A separable force with a repulsive part

(a) An s wave u(r), with u(0) = 0, has the energy ∫u′² − g(∫Au)² + h(∫Bu)², where A = e^(−r) + e^(−2r), B = e^(−4r), g = 12 and h = 12. Enclose its lowest energy E₀.
(b) As in (a), with h = 200.

Bounds are rounded outwards (lower ones down, upper ones up), and the test's values are rounded towards 1. Gaps and percentages come from the rounded numbers as printed.

(a) Dropping both positive terms, E₀ ≥ −g∫A² = −12(1/2 + 1/3 + 1/3 + 1/4) = −17. To keep the kinetic energy, let [·, ·] be the form of the inverse of κ² − d²/dr², so that [e^(−ar), e^(−br)] = 1/((a + b)(a + κ)(b + κ)). By Cauchy–Schwarz, E₀ ≥ −κ² exactly when g([A, A] − [A, B]²/(1/h + [B, B])) ≤ 1.

Without the repulsion, κ = 3 passes, as g[A, A] = 12(1/32 + 1/60 + 1/60 + 1/100) = 179/200 ≤ 1. So E₀ ≥ −9.

At κ = 11/4, [A, A] = 8/225 + 16/855 + 16/855 + 4/361 = 2276/27075, [A, B] = 16/2025 + 8/1539 = 56/4275 and [B, B] = 2/729. The test gives 12(2276/27075 − (56/4275)²/(251/2916)) ≤ 0.985, so E₀ ≥ −121/16.

At κ = 8/3, [A, A] = 9/242 + 3/154 + 3/154 + 9/784 = 8313/94864, [A, B] = 9/1100 + 3/560 = 417/30800 and [B, B] = 9/3200. The test gives 12(8313/94864 − (417/30800)²/(827/9600)) ≥ 1.026, so E₀ < −64/9.

So −7.57 ≤ E₀ ≤ −7.11, a gap of 6.2% of the binding energy. Numerically (uncertified) E₀ ≈ −7.391. On the same scale the lower bounds −17.00, −9.00 and −7.57 miss it by 130%, 22% and 2.4%, and the upper by 3.8%.

(b) Dropping both positive terms, E₀ ≥ −g∫A² = −12(1/2 + 1/3 + 1/3 + 1/4) = −17.

Without the repulsion, κ = 3 passes, as g[A, A] = 12(1/32 + 1/60 + 1/60 + 1/100) = 179/200 ≤ 1. So E₀ ≥ −9.

At κ = 9/4, [A, A] = 8/169 + 16/663 + 16/663 + 4/289 = 16036/146523, [A, B] = 16/1625 + 8/1275 = 1336/82875 and [B, B] = 2/625. The test gives 12(16036/146523 − (1336/82875)²/(41/5000)) ≤ 0.934, so E₀ ≥ −81/16.

At κ = 2, [A, A] = 1/18 + 1/36 + 1/36 + 1/64 = 73/576, [A, B] = 1/90 + 1/144 = 13/720 and [B, B] = 1/288. The test gives 12(73/576 − (13/720)²/(61/7200)) ≥ 1.059, so E₀ < −4.

So −5.07 ≤ E₀ ≤ −4.00, a gap of 24% of the binding energy. Numerically (uncertified) E₀ ≈ −4.456. On the same scale the lower bounds −17.00, −9.00 and −5.07 miss it by 282%, 102% and 14%, and the upper by 10%.